A rank-one comparison for the transverse-field Ising model on a strip of four triangles

Each site has a spin ½ with Pauli matrices X, Y, Z, and a string is a product of these. Enclose the lowest eigenvalue E₀ of
  (a) H = Z₁Z₂ − Z₁Z₃ + 2Z₂Z₃ − Z₂Z₄ − Z₃Z₄ − Z₃Z₅ + 2Z₄Z₅ − Z₄Z₆ + Z₅Z₆ − 6X₁ − 6X₂ − 6X₃ − 6X₄ − 6X₅ − 6X₆
  (b) H = 2Z₁Z₂ + Z₁Z₃ + 2Z₂Z₃ + Z₂Z₄ + 2Z₃Z₄ + Z₃Z₅ + 2Z₄Z₅ + Z₄Z₆ + 2Z₅Z₆ − 3X₁ − 3X₂ − 3X₃ − 3X₄ − 3X₅ − 3X₆
  (c) H = Z₁Z₂ + 2Z₁Z₃ + Z₂Z₃ + 2Z₂Z₄ + Z₃Z₄ + 2Z₃Z₅ + Z₄Z₅ + 2Z₄Z₆ + Z₅Z₆ − 3X₁ − 2X₂ − 2X₃ − 2X₄ − 2X₅ − 3X₆

Bounds, including intermediate ones, are rounded outwards (lower ones down, upper ones up). Percentages come from the rounded numbers as printed.

(a) Write H = T + V, with T the field. Flipping all spins changes neither. In the Z basis and in binary order from all up, with the first spin kept up, V = 1, 1, −3, 1, 3, −1, 7, 7, 3, 3, −5, −1, 1, −3, 1, 1, −3, −3, −7, −3, −5, −9, −1, −1, 7, 7, −1, 3, 1, −3, 1, 1. Adding the two minima gives E₀ ≥ −36 − 9 = −45.

By Perron–Frobenius the ground state is even under that flip, and an even excitation of T's ground state φ reverses at least two X's. In the even sector, T's lowest level is −36 and its next is Δ = 2(6 + 6) = 24 higher, so there T ≥ −12 − 24|φ⟩⟨φ|. With D = V + 24.65, this gives H + 36.65 ≥ D − Δ|φ⟩⟨φ|. As D is positive, the right side is nonnegative just when ⟨φ|D⁻¹|φ⟩ ≤ 1/Δ, and φ weights all configurations equally. Counting equal values of V together, 32⟨φ|D⁻¹|φ⟩ is
  1/15.65 + 1/17.65 + 2/19.65 + 6/21.65 + 5/23.65 + 9/25.65 + 4/27.65 + 4/31.65 ≤ 1.3329 ≤ 32/24,
which proves E₀ ≥ −36.65.

For an upper bound, take these blocks side by side (unnormalized, with Z = 1 on ↑):
  3|↑↑↑⟩ + 3|↑↑↓⟩ + 4|↑↓↑⟩ + 3|↑↓↓⟩ + 3|↓↑↑⟩ + 4|↓↑↓⟩ + 3|↓↓↑⟩ + 3|↓↓↓⟩ on sites 1, 2 and 3, with ⟨X₁⟩ = ⟨X₂⟩ = ⟨X₃⟩ = 42/43, ⟨Z₂⟩ = ⟨Z₃⟩ = 0, ⟨Z₁Z₂⟩ = ⟨Z₂Z₃⟩ = −7/43, ⟨Z₁Z₃⟩ = 7/43
  3|↑↑↑⟩ + 3|↑↑↓⟩ + 4|↑↓↑⟩ + 3|↑↓↓⟩ + 3|↓↑↑⟩ + 4|↓↑↓⟩ + 3|↓↓↑⟩ + 3|↓↓↓⟩ on sites 4, 5 and 6, with ⟨X₄⟩ = ⟨X₅⟩ = ⟨X₆⟩ = 42/43, ⟨Z₄⟩ = ⟨Z₅⟩ = 0, ⟨Z₄Z₅⟩ = ⟨Z₅Z₆⟩ = −7/43, ⟨Z₄Z₆⟩ = 7/43
A term's mean is the product of its parts' means in the blocks. This gives ⟨H⟩ = −7/43 − 7/43 + 2·(−7/43) + 2·(−7/43) − 7/43 − 7/43 − 6·(42/43) − 6·(42/43) − 6·(42/43) − 6·(42/43) − 6·(42/43) − 6·(42/43) = −1568/43 ≤ −36.4651.

Hence −36.65 ≤ E₀ ≤ −36.4651, a gap of 40% of the trial energy's depth below the lowest level of the field alone (at −36). Numerically (uncertified) E₀ ≈ −36.6319, so the upper bound has 90% of the slack.

(b) Now V = 14, 8, 4, 6, 2, 0, 0, 6, 2, −4, −4, −2, −2, −4, 0, 6, 4, −2, −6, −4, −4, −6, −6, 0, 0, −6, −6, −4, 0, −2, 2, 8. Adding the two minima gives E₀ ≥ −18 − 6 = −24.

In the even sector, T's lowest level is −18 and its next is Δ = 2(3 + 3) = 12 higher, so there T ≥ −6 − 12|φ⟩⟨φ|. With D = V + 13.57, this gives H + 19.57 ≥ D − Δ|φ⟩⟨φ|. Then 32⟨φ|D⁻¹|φ⟩ is
  5/7.57 + 6/9.57 + 4/11.57 + 6/13.57 + 3/15.57 + 2/17.57 + 3/19.57 + 2/21.57 + 1/27.57 ≤ 2.6642 ≤ 32/12,
which proves E₀ ≥ −19.57.

For an upper bound, start from the state with X₁ = X₂ = X₃ = X₄ = X₅ = X₆ = 1. With c = cos θ and s = sin θ, U = exp(iθG/2) has U†PU = cP + i·sPG if P anticommutes with G. Apply U in turn for
  G = Z₁Y₂, c₁ = 24/25, s₁ = −7/25
  G = Z₄Y₅, c₂ = 24/25, s₂ = −7/25
  G = Z₃Y₄, c₃ = 24/25, s₃ = −7/25
  G = Y₅Z₆, c₄ = 24/25, s₄ = −7/25
Only products of the fixed strings have nonzero means in the starting state, so ⟨Z₁Z₂⟩ = s₁ = −7/25, ⟨Z₁Z₃⟩ = ⟨Z₂Z₃⟩ = ⟨Z₂Z₄⟩ = ⟨Z₃Z₅⟩ = ⟨Z₄Z₆⟩ = 0, ⟨Z₃Z₄⟩ = c₂s₃ = −168/625, ⟨Z₄Z₅⟩ = s₂c₃c₄ = −4032/15625, ⟨Z₅Z₆⟩ = c₂s₄ = −168/625, ⟨X₁⟩ = ⟨X₂⟩ = c₁ = 24/25, ⟨X₃⟩ = c₃ = 24/25, ⟨X₄⟩ = c₂c₃ = 576/625, ⟨X₅⟩ = c₂c₄ = 576/625, ⟨X₆⟩ = c₄ = 24/25. This gives ⟨H⟩ = 2·(−7/25) + 2·(−168/625) + 2·(−4032/15625) + 2·(−168/625) − 3·(24/25) − 3·(24/25) − 3·(24/25) − 3·(576/625) − 3·(576/625) − 3·(24/25) ≤ −19.2008.

Hence −19.57 ≤ E₀ ≤ −19.2008, a gap of 31% of the trial energy's depth below the lowest level of the field alone (at −18). Numerically E₀ ≈ −19.5058, so the upper bound has 83% of the slack.

(c) Now V = 13, 7, 5, 3, 1, 3, −3, 3, 1, −5, 1, −1, −7, −5, −3, 3, 5, −1, −3, −5, 1, 3, −3, 3, −3, −9, −3, −5, −3, −1, 1, 7. Adding the two minima gives E₀ ≥ −14 − 9 = −23.

In the even sector, T's lowest level is −14 and its next is Δ = 2(2 + 2) = 8 higher, so there T ≥ −6 − 8|φ⟩⟨φ|. With D = V + 10.61, this gives H + 16.61 ≥ D − Δ|φ⟩⟨φ|. Then 32⟨φ|D⁻¹|φ⟩ is
  1/1.61 + 1/3.61 + 4/5.61 + 7/7.61 + 3/9.61 + 5/11.61 + 6/13.61 + 2/15.61 + 2/17.61 + 1/23.61 ≤ 3.9988 ≤ 32/8,
which proves E₀ ≥ −16.61.

For an upper bound, take these blocks side by side:
  2|↑↑↑⟩ + 3|↑↑↓⟩ + 5|↑↓↑⟩ + 3|↑↓↓⟩ + 3|↓↑↑⟩ + 5|↓↑↓⟩ + 3|↓↓↑⟩ + 2|↓↓↓⟩ on sites 1, 3 and 5, with ⟨X₁⟩ = ⟨X₅⟩ = 42/47, ⟨Z₁⟩ = ⟨Z₃⟩ = ⟨Z₅⟩ = 0, ⟨X₃⟩ = 38/47, ⟨Z₁Z₃⟩ = ⟨Z₃Z₅⟩ = −21/47
  2|↑↑↑⟩ + 3|↑↑↓⟩ + 5|↑↓↑⟩ + 3|↑↓↓⟩ + 3|↓↑↑⟩ + 5|↓↑↓⟩ + 3|↓↓↑⟩ + 2|↓↓↓⟩ on sites 2, 4 and 6, with ⟨X₂⟩ = ⟨X₆⟩ = 42/47, ⟨Z₂⟩ = ⟨Z₄⟩ = ⟨Z₆⟩ = 0, ⟨X₄⟩ = 38/47, ⟨Z₂Z₄⟩ = ⟨Z₄Z₆⟩ = −21/47
This gives ⟨H⟩ = 2·(−21/47) + 2·(−21/47) + 2·(−21/47) + 2·(−21/47) − 3·(42/47) − 2·(42/47) − 2·(38/47) − 2·(38/47) − 2·(42/47) − 3·(42/47) = −740/47 ≤ −15.7446.

Hence −16.61 ≤ E₀ ≤ −15.7446, a gap of 50% of the trial energy's depth below the lowest level of the field alone (at −14). Numerically E₀ ≈ −16.0055, so the lower bound has 70% of the slack.